Bose–Hubbard model on the stacked triangular lattice at filling 1/4

Each site of the infinite stacked triangular lattice (triangular layers directly above one another) holds any number of bosons, n = b†b. A site has 6 in-plane bonds and 2 interlayer bonds.
H = −Σ_in-plane K_ij − ½ Σ_interlayer K_ij + Σ u_i, with K_ij = b_i†b_j + h.c. and u = 30n(n − 1).
Bound e, the lowest energy per site at mean density ⟨n⟩ = 1/4.

Bounds and percentage ranges are rounded outwards (lower ends down, upper ends up), and the tail's coefficients down. Gaps and other percentages come from the printed numbers.

Anderson's bound writes H as a sum of overlapping cluster Hamiltonians h, each at least its lowest level. A chemical potential handles the density: replacing u by v = u + 7n shifts e by 1.75. Each h conserves N = Σ n, so small N can be diagonalized (levels at or near the minimum are rounded down, to certified floors). For the tail of large N, h is bounded by a sum of one-site floors, since ±K_ij ≤ n_i + n_j.
An in-plane bond has h = −K₁₂ + (1/7)(v₁ + v₂). On |1, 1⟩, |2, 0⟩ (symmetrized) it is [2, −2; −2, 74/7]. For N = 0…2 the lowest levels are 0, −0.0001, 1.556. For whole n the floor is (30/7)n² − (30/7)n ≥ 0 on each end, so h ≥ 0 for all N.
An interlayer bond has 1/2 times the h of an in-plane bond.
So e ≥ −1.75 + 3 × (−0.0001) − 0.0001 ≥ −1.751.

For the star of bonds around a site, let h be 0.5u + 2.4n at the centre, plus the mean of 0.42u + 1.67n − 3K over its 6 in-plane neighbours, plus the mean of 0.08u + 0.21n − 0.5K over its 2 interlayer neighbours. For N = 0…5 the lowest levels are 0, −0.334, −0.4516, −0.4515, −0.362, −0.184, and none is below 0.098 from there to N = 10. For whole n the floor is 15n² − 16.1n ≥ 3n − 4.1 on the centre, 2.1n² − 2.3217n ≥ 3n − 3.2217 on each of 6 tips and 1.2n² − 1.345n ≥ 3n − 3.89 on each of 2 tips, so h ≥ 3N − 31.2102, which is at least 1.7898 from N = 11 on. The stars add up to H with u replaced by u + 4.28n, so e ≥ −1.07 − 0.4516 ≥ −1.522.

Trial states bound e from above. The best Gutzwiller product of one-site states that was found has probabilities P(0), P(1), … ≈ 0.751, 0.248, 0.001, <0.001, … with |⟨b⟩| = 0.45. From its unrounded amplitudes, on-site energy 0.06212 and hopping −1.44406 give e ≤ −1.381. Products of clusters of 2 sites, holding 1/6 of the in-plane bonds, give −1.386. Those of 3 sites, holding 1/3 of the in-plane bonds, give −1.391. Those of 4 sites, holding 5/12 of the in-plane bonds, give −1.394.

In the table, a cluster's bonds first have equal weights within a class, each with its share of its ends. Then each u, n and bond gets its own weight. The chemical potential is optimized for every entry. Sectors up to the listed N (lower for a row's smaller clusters) are certified one by one, on symmetric states, which hold the lowest level by Perron–Frobenius. A star's rim is the bonds among its tips. Gaps from the reweighted bounds to −1.394 are relative to T = 1.45, the size of the hopping energy in the cluster product.
clusters | sites | N ≤ | states in the largest sector | e ≥ (equal) | e ≥ (reweighted) | gap | seconds
bonds | 2, 2 | 24 | 13 | −1.751 | −1.751 | 25% | 0.2
triangles + interlayer bonds | 3, 2 | 4 | 4 | −1.751 | −1.751 | 25% | 0.05
two triangles on one bond + interlayer bonds | 4, 2 | 5 | 20 | −1.751 | −1.751 | 25% | 0.09
stars | 9 | 11 | 1021 | −1.534 | −1.522 | 8.8% | 0.6
stars with their rims | 9 | 11 | 4841 | −1.541 | −1.522 | 8.8% | 1

Once averaged over the lattice's symmetries, a state has the same ⟨n⟩, ⟨u⟩ and ⟨K⟩ throughout each class, and reweighting exploits that. The optimum of the equally weighted stars with their rims has these uncertified averages:
part | averages | its best share of the class's u or K
α: 1 site of degree 8 | ⟨n⟩ = 0.26, ⟨u⟩ = 0.042 | 0.47
β: 6 sites of degree 3 | ⟨n⟩ = 0.26, ⟨u⟩ = 0.035 | 0.45
γ: 2 sites of degree 1 | ⟨n⟩ = 0.16, ⟨u⟩ = 0.021 | 0.08
6 in-plane bonds α–β | ⟨K⟩ = 0.46 | 0.92
2 interlayer bonds α–γ | ⟨K⟩ = 0.37 | 1.00
6 in-plane bonds β–β | ⟨K⟩ = 0.47 | 0.08
After reweighting, ⟨u⟩ = 0.043 on sites, ⟨K⟩ = 0.45 on in-plane bonds and ⟨K⟩ = 0.43 on interlayer bonds. Leaving the weights of n, of u or of the bonds unoptimized gives −1.539, −1.526 or −1.535. With all weights free, also making equivalent sites agree on every P(n) up to n = 4 adds nothing visible. At the reweighted optimum (−1.522) the 9-site cluster has N = 2 and 3 with weights 0.75 and 0.25, and P(n) ≈ 0.751, 0.248, 0.001, <0.001, … on a site of degree 8, against 0.751, 0.248, 0.001, <0.001, … in the cluster product. Thus −1.522 ≤ e ≤ −1.394, and the Gutzwiller bound is too high by 0.89% to 9.8% of T.

With the hopping scaled by s, using reweighted stars with their rims:
s | e ≥ | Gutzwiller e ≤ | its largest |⟨b⟩|
1/4 | −0.372 | −0.332 | 0.44
1/2 | −0.749 | −0.674 | 0.44
3/4 | −1.133 | −1.024 | 0.45
5/4 | −1.915 | −1.746 | 0.46
3/2 | −2.312 | −2.116 | 0.46
2 | −3.116 | −2.874 | 0.47
As e is concave in s, the true hopping energy at s = 1 is at least (−3.116 + 1.394)/1 = −1.722 and at most (−1.394 + 0.372)/0.75 < −1.362.